Limits on short-range order in an alloy on the simple cubic lattice

The infinite simple cubic lattice consists of the integer points (x, y, z), with metric R² = x² + y² + z². A fraction θ of the sites hold solute atoms (n = 1), and the rest host atoms (n = 0). Each symmetry class of pairs has a mean P = ⟨nᵢnⱼ⟩ and a Warren–Cowley parameter α = (P − θ²)/(θ − θ²).

class | R² | example | pairs per site
1 | 1 | (0,0,0) to (1,0,0) | 3
2 | 2 | (0,0,0) to (1,1,0) | 6
3 | 3 | (0,0,0) to (1,1,1) | 4

Bound α₃ from both sides, over all arrangements with (θ, α₁, α₂) = (1/4, 0.6, 0.8), (1/3, −0.35, 0.25), (1/2, −0.75, 0.5), (1/4, 0.8, 0.7), (1/4, 0.4, 0), (1/5, −0.25, −0.25), (1/6, −0.05, −0.2), (1/5, −0.1, −0.2) or (1/3, −0.5, 0.25).

An inequality that holds in every state of a small cluster can be averaged over all the cluster's symmetry images. That makes it a linear constraint on the moments (θ, P₁, P₂, P₃) in any configuration, periodic or not. Below, a, b, c, … are the values on a cluster's sites, in order, and brackets give the classes of their pairs. Coexisting domains of periodic structures attain any weighted mean of their moments.

For (1/4, 0.6, 0.8), P = (1 + 3α)/16.
Trivially P₁ ≥ 0, so α₁ ≥ −1/3. Let I be solute atoms only at (0,0,0), with periods (2,0,0), (0,2,0), (0,0,2) (8-site cell, space group Pm-3m), with moments (1/8, 0, 0, 0). Let II be solute atoms only where x + y + z ≡ 0 mod 2 (2-site cell, rock-salt order), with moments (1/2, 0, 1/2, 0). The mixture (2/3) I + (1/3) II attains it.
On the pair a (0,0,0), b (1,0,0) [in class 1], L₁ = ⟨b(1−a)⟩ = θ − P₁ ≥ 0.
P₁ = θ − L₁ ≤ 1/4, so α₁ ≤ 1. Let III be the pure host, with moments (0, 0, 0, 0). Let IV be the pure solute, with moments (1, 1, 1, 1). The mixture (3/4) III + (1/4) IV attains it.

Now fix α₁ = 0.6, so that P₁ = 7/40.
On the right triangle a (0,0,0), b (1,0,0), c (0,1,0) [ab, ac in class 1; bc in 2], the integer N = b+c−a has ⟨N⟩ = θ and ⟨N²⟩ = 3θ − 4P₁ + 2P₂, so N(N−1) ≥ 0 gives L₂ = θ − 2P₁ + P₂ ≥ 0.
P₂ = 2P₁ + L₂ − θ ≥ 1/10, so α₂ ≥ 1/5. Let V be solute atoms only where z ≡ 0 mod 2 (2-site cell, space group P4/mmm), with moments (1/2, 1/3, 1/6, 0). The mixture (21/40) III + (9/20) V + (1/40) IV attains it.
On (0,0,0), (1,1,0) [in class 2], L₃ = ⟨a(1−b)⟩ = θ − P₂ ≥ 0.
P₂ = θ − L₃ ≤ 1/4, so α₂ ≤ 1. The mixture (27/40) III + (3/20) II + (7/40) IV attains it.

Now fix α₂ = 0.8, so that P₁ = 7/40 and P₂ = 17/80.
On (0,0,0), (1,1,0), (0,0,1) [ac in 1; ab in 2; bc in 3], (b+c−a)(b+c−a−1) ≥ 0 gives L₄ = θ − P₁ − P₂ + P₃ ≥ 0.
P₃ = P₁ + P₂ + L₄ − θ ≥ 11/80, so α₃ ≥ 2/5. The mixture (51/80) III + (9/80) II + (9/80) V + (11/80) IV attains it.
On the sites of L₄, (a−b+c)(a−b+c−1) ≥ 0 gives L₅ = θ + P₁ − P₂ − P₃ ≥ 0.
P₃ = θ + P₁ − P₂ − L₅ ≤ 17/80, so α₃ ≤ 4/5. Let VI be solute atoms only where x + y ≡ 0 mod 2 (2-site cell, space group P4/mmm), with moments (1/2, 1/6, 1/6, 1/2). The mixture (21/32) III + (3/40) II + (9/80) VI + (5/32) IV attains it. These bounds on α₃ span 30% of a lone pair's range, −1/3 to 1. They rule out α₃ = 0.

For (1/3, −0.35, 0.25), P = (1 + 2α)/9, so P₁ = 1/30 and P₂ = 1/6.
Trivially P₃ ≥ 0, so α₃ ≥ −1/2. Let VII be solute atoms only where 2x + 2y + z ≡ 0 mod 4 (4-site cell, space group I4/mmm), with moments (1/4, 0, 1/12, 0). Let VIII be solute atoms only at (0,0,0), (1,1,0), (0,0,1), with periods (2,0,0), (0,2,0), (0,0,2) (8-site cell, space group P4/mmm), with moments (3/8, 1/12, 1/12, 1/4). Let IX be solute atoms only at (0,0,0), (1,0,0), (0,0,1), with periods (2,0,0), (0,2,0), (0,0,2) (8-site cell, space group P4/mmm), with moments (3/8, 1/6, 1/12, 0). The mixture (8/15) VII + (2/15) VIII + (2/15) IX + (1/5) II only reaches −7/20.
P₃ = θ + P₁ − P₂ − L₅ ≤ 1/5, so α₃ ≤ 2/5. Let X be solute atoms only at (0,0,0), with periods (1,1,1), (1,−1,1), (−1,1,1) (4-site cell, space group Im-3m), with moments (1/4, 0, 0, 1/4). The mixture (2/15) III + (2/5) X + (4/15) II + (1/5) VI attains it. These bounds on α₃ span 60% of a lone pair's range, −1/2 to 1.

For (1/2, −0.75, 0.5), P = (1 + α)/4, so P₁ = 1/16 and P₂ = 3/8.
On a (0,0,0), b (1,0,0), c (0,1,0), d (1,1,0), e (0,0,1) [ab, ac, ae, bd, cd in 1; ad, bc, be, ce in 2; de in 3], N = a+b+c+d+e has ⟨N⟩ = 5θ and ⟨N²⟩ = 5θ + 10P₁ + 8P₂ + 2P₃, so (N−2)(N−3) ≥ 0 gives L₆ = 3 − 10θ + 5P₁ + 4P₂ + P₃ ≥ 0.
P₃ = 10θ + L₆ − 3 − 5P₁ − 4P₂ ≥ 3/16, so α₃ ≥ −1/4. The mixture (5/8) II + (3/8) VI attains it.
P₃ = θ + P₁ − P₂ − L₅ ≤ 3/16, so α₃ ≤ −1/4. The mixture (5/8) II + (3/8) VI attains it. That forces α₃ = −1/4.

For (1/4, 0.8, 0.7), P = (1 + 3α)/16, so P₁ = 17/80 and P₂ = 31/160.
P₃ = P₁ + P₂ + L₄ − θ ≥ 5/32, so α₃ ≥ 1/2. The mixture (21/32) III + (3/160) II + (27/160) V + (5/32) IV attains it.
On a (0,0,0), b (1,0,0), c (0,1,0), d (1,1,0), e (0,0,1), f (1,0,1), g (0,1,1) [ab, ac, ae, bd, bf, cd, cg, ef, eg in 1; ad, af, ag, bc, be, ce, df, dg, fg in 2; bg, cf, de in 3], N = a−b−c+d−e+f+g has ⟨N⟩ = θ and ⟨N²⟩ = 7θ − 18P₁ + 18P₂ − 6P₃, so N(N−1) ≥ 0 gives L₇ = θ − 3P₁ + 3P₂ − P₃ ≥ 0.
P₃ = θ − 3P₁ + 3P₂ − L₇ ≤ 31/160, so α₃ ≤ 7/10. The mixture (213/320) III + (9/160) VI + (9/80) V + (53/320) IV attains it. These bounds on α₃ span 15% of a lone pair's range, −1/3 to 1. They rule out α₃ = 0.

For (1/4, 0.4, 0), P = (1 + 3α)/16, so P₁ = 11/80 and P₂ = 1/16.
Trivially P₃ ≥ 0, so α₃ ≥ −1/3. Let XI be solute atoms only at (0,0,0), with periods (1,0,0), (0,2,0), (0,0,2) (4-site cell, space group P4/mmm), with moments (1/4, 1/12, 0, 0). The mixture (11/40) III + (1/5) I + (3/20) XI + (3/8) V attains it.
P₃ = θ − 3P₁ + 3P₂ − L₇ ≤ 1/40, so α₃ ≤ −1/5. The mixture (3/8) III + (1/10) X + (3/20) XI + (3/8) V attains it. These bounds on α₃ span 10% of a lone pair's range, −1/3 to 1. They rule out α₃ = 0.

For (1/5, −0.25, −0.25), P = (1 + 4α)/25, so P₁ = 0 and P₂ = 0.
On the cube a (0,0,0), b (1,0,0), c (0,1,0), d (1,1,0), e (0,0,1), f (1,0,1), g (0,1,1), k (1,1,1) [ab, ac, ae, bd, bf, cd, cg, dk, ef, eg, fk, gk in 1; ad, af, ag, bc, be, bk, ce, ck, df, dg, ek, fg in 2; ak, bg, cf, de in 3], N = a+b+c+d+e+f+g+k has ⟨N⟩ = 8θ and ⟨N²⟩ = 8θ + 24P₁ + 24P₂ + 8P₃, so (N−1)(N−2) ≥ 0 gives L₈ = 1 − 8θ + 12P₁ + 12P₂ + 4P₃ ≥ 0.
P₃ = (8θ + L₈ − 1 − 12P₁ − 12P₂)/4 ≥ 3/20, so α₃ ≥ 11/16. The mixture (2/5) I + (3/5) X attains it.
P₃ = θ + P₁ − P₂ − L₅ ≤ 1/5, so α₃ ≤ 1. The mixture (1/5) III + (4/5) X attains it. These bounds on α₃ span 25% of a lone pair's range, −1/4 to 1. They rule out α₃ = 0.

For (1/6, −0.05, −0.2), P = (1 + 5α)/36, so P₁ = 1/48 and P₂ = 0.
P₃ = (8θ + L₈ − 1 − 12P₁ − 12P₂)/4 ≥ 1/48, so α₃ ≥ −1/20. The mixture (2/3) I + (1/12) X + (1/4) XI attains it.
P₃ = θ − 3P₁ + 3P₂ − L₇ ≤ 5/48, so α₃ ≤ 11/20. The mixture (1/3) III + (5/12) X + (1/4) XI attains it. These bounds on α₃ span 50% of a lone pair's range, −1/5 to 1.

For (1/5, −0.1, −0.2), P = (1 + 4α)/25, so P₁ = 3/125 and P₂ = 1/125.
P₃ = (8θ + L₈ − 1 − 12P₁ − 12P₂)/4 ≥ 27/500, so α₃ ≥ 7/80. The mixture (2/5) I + (27/125) X + (12/125) VII + (36/125) XI attains it.
P₃ = θ − 3P₁ + 3P₂ − L₇ ≤ 19/125, so α₃ ≤ 7/10. The mixture (31/125) III + (76/125) X + (12/125) XI + (6/125) V attains it. These bounds on α₃ span 49% of a lone pair's range, −1/4 to 1. They rule out α₃ = 0.

For (1/3, −0.5, 0.25), P = (1 + 2α)/9, so P₁ = 0 and P₂ = 1/6.
On the sites of L₈, N = a+b+c+d+e+f+g+k has ⟨N⟩ = 8θ and ⟨N²⟩ = 8θ + 24P₁ + 24P₂ + 8P₃, so (N−2)(N−3) ≥ 0 gives L₉ = 3 − 16θ + 12P₁ + 12P₂ + 4P₃ ≥ 0.
P₃ = (16θ + L₉ − 3 − 12P₁ − 12P₂)/4 ≥ 1/12, so α₃ ≥ −1/8. The mixture (2/3) X + (1/3) II only reaches 1/4.
P₃ = θ + P₁ − P₂ − L₅ ≤ 1/6, so α₃ ≤ 1/4. The mixture (2/3) X + (1/3) II attains it. These bounds on α₃ span 25% of a lone pair's range, −1/2 to 1.

The searches whose results were kept took 0.08 s, with candidate clusters and inequalities already listed.